Levels of a sum of two powers, bounded by its classical partition function

In the continuum in three dimensions, H = −∇² + V(r) (ħ = 1, mass ½), with V(r) = r + 15√r. Bound the lowest level E for ℓ = 0, 1, 2, 3, 4, 7 and 10, from integrals of the Boltzmann factor e^(−tV). Errors, in brackets, are relative to the kinetic energy.

Bounds are rounded outwards (lower ones down, upper ones up). Errors come from the printed numbers, unless stated otherwise.

Dividing out r^ℓ makes each of these levels a ground state in D = 3 + 2ℓ dimensions. There the classical partition function is Z = cJ/t^(D/2), with J = ∫r^(D−1) e^(−tV) dr and c = 2^(1−D)/Γ(D/2). Golden–Thompson gives e^(−tE) ≤ Z for every t (Symanzik's bound). One can instead bound the kinetic energy by the density's entropy (log-Sobolev), and then use Gibbs' variational principle. That raises the bound to E ≥ (D ln(e/2) − ln Z)/t, which is exact for an oscillator. For comparison, Hardy's inequality gives E ≥ min[V + 0.25(D − 2)²/r²]. From above, ψ = e^(−tV/2) has the energy ⟨V⟩ + 0.25t²⟨V′²⟩, where V′ = 7.5/√r + 1. Integrals are enclosed in interval arithmetic, and errors are measured from the middle of a validated node count's interval.

For ℓ = 0, D = 3, c = 1/(2√π) and 16.753 < E < 16.754, with a kinetic energy near 3.50.
- Hardy's inequality gives the minimum of V + 0.25/r², at r ≈ 0.33, so E ≥ 11.24 (158%).
- Symanzik, at t = 0.5: J ≈ 0.0009670 and ln Z ≈ −7.167, so E ≥ 14.33 (69%).
- Log-Sobolev, at t = 0.44: J ≈ 0.002000, so tE is at least about 0.921 + 6.249, and E ≥ 16.29 (13%). Numerically, Gibbs' step causes 86% of the unrounded error.
- The trial state, at t = 0.36: ⟨V⟩ ≈ 15.591 and ⟨V′²⟩ ≈ 122.01, so E ≤ 19.55 (80%).

The log-Sobolev bound in the other sectors:
ℓ | c | t | J | ln Z | lower
1 | 1/(12√π) | 0.57 | 0.0001661 | −10.355 | 20.85 (8.5%)
2 | 1/(120√π) | 0.68 | 0.00002953 | −14.440 | 24.39 (6.1%)
3 | 1/(1680√π) | 0.77 | 0.00001025 | −18.311 | 27.36 (4.8%)
4 | 1/(30240√π) | 0.86 | 4.372×10⁻⁶ | −22.400 | 29.97 (3.9%)
7 | 1/(518918400√π) | 1.1 | 1.488×10⁻⁶ | −34.868 | 36.44 (2.6%)
10 | 1/(28158588057600√π) | 1.26 | 0.00001216 | −45.516 | 41.72 (1.9%)

The other two lower bounds, the trial state's upper bound, and the true level with its uncertified kinetic energy:
ℓ | Hardy | Symanzik | trial state | E between | ⟨T⟩
1 | 17.72 (79%) | 18.33 (65%) | 23.14 (43%) | 21.229 and 21.230 | 4.47
2 | 21.96 (52%) | 21.42 (63%) | 26.23 (29%) | 24.710 and 24.711 | 5.24
3 | 25.31 (40%) | 24.01 (62%) | 28.92 (22%) | 27.644 and 27.645 | 5.89
4 | 28.16 (32%) | 26.29 (61%) | 31.34 (17%) | 30.220 and 30.221 | 6.47
7 | 35.06 (20%) | 31.91 (60%) | 37.48 (11%) | 36.642 and 36.643 | 7.92
10 | 40.56 (15%) | 36.50 (59%) | 42.58 (7.6%) | 41.890 and 41.891 | 9.13

Hardy beats Symanzik for ℓ = 2, 3, 4, 7 and 10, but never beats log-Sobolev here.